A spin-6 Bose gas with collision energies 0, 5, 6, 3, 0, 0, 3: bounds for all particle numbers

N bosons of spin f = 6 share one spatial mode, so each has 13 states. With n_F the number of pairs of total spin F = 0, 2, 4, 6, 8, 10, 12,
H = 5 n₂ + 6 n₄ + 3 n₆ + 3 n₁₂.
Bound the ground-state energy E_N for every N, and the energy per pair e = lim 2E_N/N².

Bounds are rounded outwards (lower ones down, upper ones up), and the certificate's constant and x_F terms down. Gaps and percentages come from the printed numbers.

The energy per pair is linear in the fractions x_F of pairs with each F, and any condensate bounds it from above. In one Zeeman state the x_F are squared Clebsch–Gordan coefficients, and the energies are about 3 for |6⟩, 1.565 for |5⟩, 1.230 for |4⟩, 1.859 for |3⟩, 2.634 for |2⟩, 2.739 for |1⟩ and 2.396 for |0⟩. The lowest has x = (0, 0, 0, 0, 45/133, 110/437, 66/161) and the energy 198/161. Among all superpositions of two Zeeman states, the following have the two lowest interior minima. The state √p |5⟩ + √(1 − p) |2⟩ has at most (36/23) p² + 2.6344 (1 − p)² + (270/161) p(1 − p), which is at most 1.356 at p = 0.712. The state √p |6⟩ + √(1 − p) |3⟩ has 3 p² + (5088/2737) (1 − p)² + (30/23) p(1 − p), which is at most 1.450 at p = 17/50. A search over all 13 amplitudes finds nothing below the best of these, so e ≤ 1.230, with x ≈ (0, 0, 0, 0, 0.338, 0.252, 0.410).

For k = 1, …, 12, the rank-k multipole's square, N + 2 Σ R_k(F) n_F with the 6j symbol R_k(F) = 13{6 6 F; 6 6 k}, isn't negative. So G_k = Σ R_k(F) x_F ≥ −1/(N − 1), which tends to 0. Minimizing over the x_F under such conditions bounds e from below. Start from e ≥ 0 at x₀ = 1, and each time impose the violated one that gains most. Only the closest runners-up are named, and bounds come from the unrounded minima.
1. G₁ = (−42 x₀ − 39 x₂ − 32 x₄ − 21 x₆ − 6 x₈ + 13 x₁₀ + 36 x₁₂)/42 is −1 there. Imposing G₁ ≥ 0 gains nothing, but moves the minimum to x₈ = 13/19 and x₁₀ = 6/19.
2. G₂ = (770 x₀ + 609 x₂ + 280 x₄ − 105 x₆ − 370 x₈ − 275 x₁₀ + 484 x₁₂)/770 is −34/77 there. Imposing G₂ ≥ 0 gives e ≥ 0.070, at x₀ = 16/65, x₁₀ = 84/115 and x₁₂ = 7/299. In its place, G₃ (which was −0.0065) would give 0.012, G₅ (which was −0.016) would give no gain and G₆ (which was −0.098) would give no gain.
3. G₁₁ = (−208012 x₀ + 100947 x₄ + 42504 x₆ + 5566 x₈ + 208 x₁₀ + x₁₂)/208012 is −0.245 there. Imposing G₁₁ ≥ 0 gives e ≥ 1.084, at x₀ ≈ 0.001, x₁₀ ≈ 0.638 and x₁₂ ≈ 0.361. In its place, G₃ (which was −0.55) would give 0.677.
4. G₃ = (−308 x₀ − 184 x₂ + 19 x₄ + 140 x₆ + 58 x₈ − 132 x₁₀ + 121 x₁₂)/308 is −0.13 there. Imposing G₃ ≥ 0 gives e ≥ 1.136, at x₀ ≈ 0.006, x₈ ≈ 0.195, x₁₀ ≈ 0.420 and x₁₂ ≈ 0.379.
All 12 now hold. As Σ x_F = 1,
5 x₂ + 6 x₄ + 3 x₆ + 3 x₁₂ ≥ 1.1367 + 2.715 G₂ + 3.453 G₁₁ + 0.3988 G₃ + 1.9542 x₂ + 2.1757 x₄ + 1.3466 x₆,
so for every N, 1.1367 N(N − 1) − 6.5668 N ≤ 2E_N ≤ (198/161) N(N − 1). This certificate is rounded.

Unrounded, the best condensate has, for k ≤ 8, G₁ ≈ 0.38, G₂ ≈ 0.0052, G₃ ≈ 0.12, G₄ ≈ 0.20, G₅ ≈ 0.062, G₆ ≈ 0.0045, G₇ ≈ 0.10, G₈ ≈ 0.16. With its energy rounded up to 1.230, the excess of 0.0933 over 1.1367 comes from the certificate's terms (multiplier times value in the unrounded state), led by 0.3988·0.117 for G₃ (50%), 3.453·0.00931 for G₁₁ (34%) and 2.715·0.00519 for G₂ (15%). The other 1% is rounding.

Any q of the bosons have at least the q-particle ground energy, so that energy per pair also bounds e. It can be taken for the plain H, or after subtracting the best multiples of the G_k.
q | levels | e ≥, plain | e ≥, with G_k | gap | time
2 | 7 | 0.000 | 1.136 | 11% | 2 ms
3 | 25 | 0.177 | 1.140 | 10% | 0.2 s
4 | 86 | 0.634 | 1.140 | 10% | 0.3 s
6 | 676 | 0.849 | 1.144 | 9.7% | 0.9 s
Gaps are shares of 193/91 − 1.230, the gain over the mean pair energy. So 1.144 ≤ e ≤ 1.230, with the lower bound from the row q = 6, whose own certificate isn't printed. With the energy capped at that upper bound, the linear program proves that the optimal condensate has x₀ ≤ 0.028 and a spin per boson, √(42 G₁), of 3.44 to 4.43.

At finite N, the bounds on E_N are:
N | ≥ (same certificate) | ≥ (linear program at this N) | ≤ (diagonalization) | ≤ (condensate)
4 | −6.4 | 0.0 | 3.9 | 7.4
5 | −5.1 | 0.0 | 7.7 | 12.3
6 | −2.7 | 0.0 | 12.8 | 18.5
8 | 5.5 | 6.1 | 27.0 | 34.5
9 | 11.3 | 11.3 | 35.9 | 44.3